Quantum bond vibrations in the cation of [3]radialene, C₆H₆⁺

In a Su–Schrieffer–Heeger model without Coulomb terms, 5 π electrons in all, each of spin ½, move on 6 carbon atoms, bonded along 1–2–3–4, 2–5–6, 3–5. The one-electron matrix h has −t on each of the 6 bonds, and each t is the coordinate of its own untruncated oscillator, with the potential (t − 1)²/κ and the quantum ω. In units of an unstrained bond's hopping, κ = 1 and ω = 0.2. Enclose the ground energy E, counted from the free oscillators' zero-point energy.

Bounds are rounded outwards (lower ones down, upper ones up), and both terms of a bond's energy are rounded so as to lower it. The tables' gaps come from the printed numbers.

At t = 1, det(x + h) = (x² − 2x − 1)(x² + x − 1)². The occupied Hückel levels are −2.414, −0.618, −0.618, the last singly, which before rounding give −6.683. A Lewis structure that doubles 1–2, 3–4, at t = 2, gives E ≤ −2·3 = −6.

At any geometry the electrons' energy is at least −tr|X| − μ, with X = h − μ, and tr|X| ≤ tr(A + XA⁻¹X)/2 for every matrix A > 0. That is quadratic in the t's, so H lies above a set of softened harmonic oscillators. For μ = 0 and a diagonal A, each atom adds −A/2. A bond gains −ct², with c the mean of 1/A on its two atoms, and its ground energy is −c/(1 − κc) + (ω/2)(√(1 − κc) − 1).
A = 2.4, as in McClelland's bound, gives E ≥ −6·1.2 − 6(0.7143 + 0.0237) = −11.628. Better, take A = 1.8 on the three atoms with one bond and 2.9 on the three atoms with three bonds:
three bonds of type 1–3: c = 235/522, 1 − κc = 287/522, energy −0.8189 − 0.0259
three bonds of type 3–3: c = 10/29, 1 − κc = 19/29, energy −0.5264 − 0.0191
So E ≥ −(3·1.8 + 3·2.9)/2 − 3·0.8448 − 3·0.5455 = −11.2209.

From above, relaxing the bonds to t = 1 + κp, with p the bond order, moves the levels to −3.59, −1.30, −1.04, at an elastic cost of 2.094. From the unrounded levels, that determinant gives E ≤ −8.734, and mixing in states with one phonon and one electron–hole pair gives E ≤ −8.793 (30 ms). The tables give upper minus lower bound relative to the upper bound's gain over Hückel, here 2.110. The choice A = |X|, with μ at the Fermi level, makes the inequality exact at one geometry, but here μ lies on the half-filled level, so |X| is singular. The first two rows are worked above, and the last bound is a separate certificate with a full matrix A.
A | E ≥ | gap
a number | −11.628 | 134%
by number of bonds | −11.2209 | 115%
optimized (10 ms) | −9.421 | 30%

The optimized A leaves frequencies of 0.20, 0.32, 0.32, 0.63, 0.63, 0.79 times ω. Against the determinant it loses 0.687, 55% of that in the potential's minimum and 45% in zero-point energy, while the phonon admixture gains 0.059. Uncertified:
bonds | relaxed t | mean t in the lower bound
1–2, 3–4 | 1.82 | 1.71
2–3 | 1.25 | 1.38
2–5, 3–5 | 1.45 | 1.38
5–6 | 1.54 | 1.71

one change | range of relaxed t | E ≥, optimized A | E ≤ | gap
ω = 0.03 | as above | −9.139 | −8.746 | 19%
ω = 0.3 | as above | −9.569 | −8.815 | 35%
ω = 0.5 | as above | −9.832 | −8.853 | 45%
ω = 1 | as above | −10.381 | −8.928 | 65%
κ = 0.1 | 1.03 to 1.08 | −7.053 | −6.893 | 76%
κ = 0.2 | 1.06 to 1.15 | −7.335 | −7.103 | 55%
κ = 0.3 | 1.09 to 1.23 | −7.605 | −7.314 | 46%
κ = 1.2 | 1.28 to 1.99 | −9.939 | −9.219 | 28%
κ = 1.5 | 1.32 to 2.25 | −10.724 | −9.861 | 27%